A ground-state bootstrap for a spin-½ chain with XXZ, ZXX, XZ, ZX and YY terms

Each site n ∈ ℤ has a spin ½, with Pauli matrices Xₙ, Yₙ, Zₙ, and

H = Σₙ [XₙXₙ₊₁Zₙ₊₂ + ZₙXₙ₊₁Xₙ₊₂ − XₙZₙ₊₁ − ZₙXₙ₊₁ + 0.5 YₙYₙ₊₁].

Without a trial state, bound ⟨YₙYₙ₊₁⟩ and the energy per site, e, in every translation-invariant ground state.

Bounds are rounded outwards (lower ones down, upper ones up). Widths and percentages come from the printed bounds.

A ground state is stationary and no local operator A can lower its energy, so ⟨[H, A]⟩ = 0 and ⟨A†[H, A]⟩ ≥ 0. Here

[H, Xₙ] = 2i(−Xₙ₋₁Yₙ − 0.5Yₙ₋₁Zₙ − YₙXₙ₊₁ − 0.5ZₙYₙ₊₁ + Xₙ₋₂Xₙ₋₁Yₙ + YₙXₙ₊₁Xₙ₊₂),
[H, Yₙ] = 2i(Xₙ₋₁Xₙ − Zₙ₋₁Zₙ + XₙXₙ₊₁ − ZₙZₙ₊₁ − Xₙ₋₂Xₙ₋₁Xₙ + Zₙ₋₂Xₙ₋₁Zₙ + Xₙ₋₁ZₙZₙ₊₁ + Zₙ₋₁ZₙXₙ₊₁ − XₙXₙ₊₁Xₙ₊₂ + ZₙXₙ₊₁Zₙ₊₂),
[H, Zₙ] = 2i(0.5Yₙ₋₁Xₙ + Zₙ₋₁Yₙ + 0.5XₙYₙ₊₁ + YₙZₙ₊₁ − Zₙ₋₂Xₙ₋₁Yₙ − Xₙ₋₁YₙZₙ₊₁ − Zₙ₋₁YₙXₙ₊₁ − YₙXₙ₊₁Zₙ₊₂).

A semidefinite program over locally translation-invariant density matrices on four spins gives only ⟨YₙYₙ₊₁⟩ ≤ 1. Each line adds one equation, or the real part of one inequality, rescaled and with its strings translated to the origin. It was picked for its gain and brevity, from up to 12 violated ones tried at that step. Its value at the previous optimum and the program's new bound follow.
- A = Y₂ − 2iX₁X₂: ⟨4X₁ + 10X₁Z₂ − 8Y₁Y₂ + 10Z₁X₂ − 4X₁X₃ − 11X₁X₂Z₃ + 4Y₁Y₂X₃ − 11Z₁X₂X₃ + 4X₁X₃X₄⟩ ≥ 4 (was −8.00), and now ⟨YₙYₙ₊₁⟩ ≤ 0.913.
- A = Z₁ − 2X₂: ⟨7X₁Z₂ − 9Y₁Y₂ + 5Z₁X₂ − 6X₁X₂Z₃ + 4X₁Y₂Y₃ − 6Z₁X₂X₃⟩ ≥ 0 (was −1.64), and now ⟨YₙYₙ₊₁⟩ ≤ 0.869.
- A = X₁Y₂: ⟨2X₁ − Z₁ + 2Z₁Z₂ − 2X₁X₃ + 2Z₁Z₃ + 2X₁X₂X₃ − 2X₁Y₂Y₃ − 2X₁Z₂Z₃ − Y₁Z₂Y₃ − 2X₁X₂X₃X₄ + 2X₁X₂Y₃Y₄ + 2X₁Z₂X₃Z₄⟩ = 0 (was 0.57), and now ⟨YₙYₙ₊₁⟩ ≤ 0.868.
- A = Z₁Y₂: ⟨X₁ − 2Z₁ + 2Z₁X₂ + Y₁X₂Y₃ + 2Z₁X₂X₃ + 2Z₁Y₂Y₃ − 2Z₁Z₂Z₃ − 2Z₁X₂X₃X₄ − 2Z₁X₂Y₃Y₄ + 2Z₁Z₂X₃Z₄⟩ = 0 (was −0.63), and now ⟨YₙYₙ₊₁⟩ ≤ 0.865.

Starting afresh from e ≤ 2.315:
- A = Y₂ − iX₁X₂: ⟨2X₁ + 4X₁Z₂ − 3Y₁Y₂ + 4Z₁X₂ − 2X₁X₃ − 5X₁X₂Z₃ + 2Y₁Y₂X₃ − 5Z₁X₂X₃ + 2X₁X₃X₄⟩ ≥ 2 (was −13.79), and now e ≤ 0.263.
- A = X₁ + X₁X₂: ⟨2Z₁ + 3X₁Z₂ − 2Y₁Y₂ + 3Z₁X₂ − 2Z₁X₃ − 3X₁X₂Z₃ + 2X₁Z₂X₃ − Y₁Y₂X₃ − 3Z₁X₂X₃ − 2X₁X₂Z₃X₄⟩ ≥ 0 (was −1.74), and now e ≤ 0.174.
- A = X₂ + 2iY₁Z₂: ⟨13X₁Z₂ − 5Y₁Y₂ + 9Z₁X₂ − 2Y₁Y₃ − 13X₁X₂Z₃ − 4X₁Z₂X₃ − 5Z₁X₂X₃⟩ ≥ 2 (was −2.65), and now e ≤ 0.136.
No short condition was found that clearly improves ⟨YₙYₙ₊₁⟩ ≥ −1.

The state may be averaged over complex conjugation and over the Pauli strings that commute with H, which settles many equations. With the remaining ones that fit the window (for single strings A within it), and the inequalities of all A on k adjacent spins, the bounds are as follows. Widths are those of e, relative to the estimate |e| ≈ 1.88332 from the trial state below.

spins | k | equations | ⟨YₙYₙ₊₁⟩ | e | width / |e| | time
3 | 1 | 1 | −1 to 1 | −2.501 to 0.120 | 139% | 0.08 s
4 | 2 | 5 | −1 to 0.731 | −1.949 to −0.272 | 89% | 0.2 s
5 | 3 | 22 | −0.806 to 0.371 | −1.9023 to −0.923 | 52% | 2 s
6 | 3 | 94 | −0.664 to 0.298 | −1.9022 to −0.948 | 51% | 23 s

A matrix-product state of bond dimension 32 has ⟨YₙYₙ₊₁⟩ = 0.1980 and proves e ≤ −1.88332. On five spins:

conditions | ⟨YₙYₙ₊₁⟩
equations only | −1 to 1
equations, k = 1 | −1 to 0.763
equations, k = 2 | −1 to 0.501
equations, k = 3 | −0.806 to 0.371
e ≤ −1.88332 only | 0.026 to 0.343
equations, k = 3, e ≤ −1.88332 | 0.093 to 0.258

The interval from commutators, of width 1.177, is 3.7 times wider than the one from the trial energy, of width 0.317. On five spins positivity alone gives e ≥ −1.9027, and commutators raise that to −1.9023, closing about 2% of its gap to −1.88332. Without a trial state, the best bounds are −0.664 ≤ ⟨YₙYₙ₊₁⟩ ≤ 0.298 and −1.9022 ≤ e ≤ −0.948. They come from the first table's row for six spins. The programs' certificates are not printed.